An acceptor in a cubic valence band under uniaxial strain

The Luttinger parameters are γ₁ = 1, γ₂ = 0.1 and γ₃ = 0.4. With spin-3/2 matrices J, in effective atomic units, H = 0.625p² − 0.1Σ_a p_a²J_a² − 0.4Σ_(a<b) p_ap_b(J_aJ_b + J_bJ_a) + 0.25J_z² − 1/r. Enclose E, the lowest level with F_z = L_z + J_z ≡ 1/2 mod 4 and even parity, in the 3D continuum.

Bounds, including intermediate ones, are rounded outwards (lower ones down, upper ones up); even an exact value may get a small safety margin. Gaps and percentages come from the printed numbers.

The bands' inverse masses are 0.8 and 1.2 along [001], and 0.2 and 1.8 along [111]. At p = 0 the states J_z = 3/2, 1/2, −1/2, −3/2 have energies 0.5625, 0.0625, 0.0625 and 0.5625, so the lowest edge is E₀ = 0.0625. The kinetic energy is ½p·Gp for a 12×12 matrix G, whose symmetric choice has eigenvalues −0.2325 (×4), 1.032 (×4), 2 (×2) and 2.4 (×2). The momenta commute, so −½iε_abc J_c + 0.4iε_abc J_c³ can be added to G_ab for free, which makes them 0.2 (×8), 2 (×2) and 3.2 (×2).

The kinetic energy is at least 0.0995p², and the sector's lowest Coulomb level has n = 1, so E ≥ −1/(2·0.199·1²) + 0.0625 ≥ −2.4501. From above, the trial function e^(−λr) with nℓ, m, spin = 1s, 0, 1/2 has ⟨H⟩ = 0.5λ² − λ + 0.0625, and λ = 1 gives E ≤ −0.4375.

To prove E ≥ ε, show that H − ε has no negative eigenvalue. For a share t of the kinetic energy, write H − ε = [t(p² + λ²)/2 − 1/r] + W. The bracket is diagonal in the Sturmians, which are Coulomb functions with the common exponent λ and ⟨1/r⟩ = 1. Its entries are tλn − 1, with n = radial nodes + ℓ + 1, so only the first few are negative. W is a sum of squares ‖Xψ‖². Projecting each Xψ on a few Sturmians can only lower it, and leaves a finite matrix (Bazley–Fox).

Take t = 0.19, λ = 3.6 and ε = −1.1688, so that W = ½p·(G − 0.19)p + diag(0.5001, 0.0001, 0.0001, 0.5001). Drop the last term, which is positive. Let c₁ to c₈ be ψ's coefficients on (nℓ, m, spin) = (1s, 0, 1/2), (2s, 0, 1/2), (3s, 0, 1/2), (3d, 2, −3/2), (3d, 1, −1/2), (3d, 0, 1/2), (3d, −1, 3/2), (3d, −2, −3/2). The bracket is nonnegative on all others, and on these it gives
  −0.316c₁² + 0.368c₂² + 1.052c₃² + 1.052c₄² + 1.052c₅² + 1.052c₆² + 1.052c₇² + 1.052c₈².
Projected on n ≤ 2, the term in p·(G − t)p adds
  1.094(c₁ − (√3/3)c₃ + 0.7128c₄ − (20√6/243)c₆ + 1.140c₇ − (20√3/81)c₈)²
  + 2.162(c₄ − 0.7209c₅ + 0.3670c₆ − 0.4111c₇ + 0.1541c₈)²
  + 0.2443(c₅ − 2.171c₆ + 0.5676c₇ + 0.9837c₈)²
  + 0.1514(c₆ − 0.08186c₇ − 0.5076c₈)²
  + 0.04068(c₇ − 0.3030c₈)²
  + 0.02750(c₈)².
The sum has the diagonal 0.778, 0.368, 1.42, 3.77, 2.42, 2.69, 2.96, 1.61. Eliminating c₈ down to c₁ gives the pivots 1.61, 2.78, 2.23, 1.90, 2.66, 1.17, 0.368, 0.013. With no negative pivots, E ≥ −1.1688.

Now every square is projected on n ≤ N + 1 and ℓ ≤ max ℓ + 1. The upper bound is Rayleigh–Ritz's on n ≤ N, with its own λ, and both are checked in interval arithmetic.
N | max ℓ | functions | λ | t | lower | upper | gap/binding | seconds, given λ
1 | 0 | 1 | 3.5 | 0.19 | −1.18 | −0.43 | 0.99 | 0.05
2 | 1 | 2 | 3 | 0.19 | −1.04 | −0.43 | 0.80 | 0.04
3 | 2 | 8 | 3 | 0.19 | −0.793 | −0.640 | 0.20 | 0.06
5 | 4 | 29 | 3 | 0.17 | −0.728 | −0.682 | 0.061 | 0.06
7 | 5 | 59 | 4 | 0.096 | −0.710 | −0.6879 | 0.029 | 0.08
10 | 6 | 156 | 4 | 0.095 | −0.7006 | −0.6948 | 0.0076 | 0.1
14 | 7 | 268 | 5 | 0.06 | −0.6981 | −0.6954 | 0.0036 | 0.3
20 | 8 | 640 | 6 | 0.042 | −0.69671 | −0.69615 | 7.4e-4 | 2
λ and t are only roughly tuned in each row, so a row can do worse than an earlier bound. The binding energy obeys 0.75865 ≤ E₀ − E ≤ 0.75921, and relative gaps use its lower end. The earlier lower bounds fall short of the best upper one by 231% (G's least eigenvalue) and 62% (the worked projection).

Keeping only the lowest angular momenta, at N = 14 and the same λ, with t searched afresh:
max ℓ | its weight in ψ at N = 20 (uncertified) | lower | upper
0 | 0.8563 | −1.19 | −0.43
2 | 0.1327 | −0.743 | −0.664
4 | 0.0095 | −0.7043 | −0.6896

The best Ritz function's moments (uncertified), with the first trial's in brackets, are ⟨1/r⟩ ≈ 1.65 (1.00), ⟨r⟩ ≈ 0.973 (1.50), ⟨p²⟩ ≈ 3.81 (1.00), ⟨J_z⟩ ≈ 0.493 (0.500) and ⟨J_z²⟩ ≈ 0.512 (0.250).

Other levels, bounded the same way:
sector | level | lower | upper | level − E ≥ | ≤
F_z ≡ 3/2 mod 4, even | 1 | −0.4059 | −0.4018 | 0.2902 | 0.2950
F_z ≡ 3/2 mod 4, odd | 1 | −0.12583 | −0.12561 | 0.57032 | 0.57110
F_z ≡ 1/2 mod 4, odd | 1 | −0.12367 | −0.12343 | 0.57248 | 0.57328

Varying the coefficient of J_z²:
coefficient of J_z² | E₀ | binding at least | at most
0 | 0 | 0.8392 | 0.8419
0.125 | 0.03125 | 0.7943 | 0.7968
0.25 | 0.0625 | 0.75865 | 0.75921
0.5 | 0.125 | 0.7043 | 0.7061
1 | 0.25 | 0.6414 | 0.6427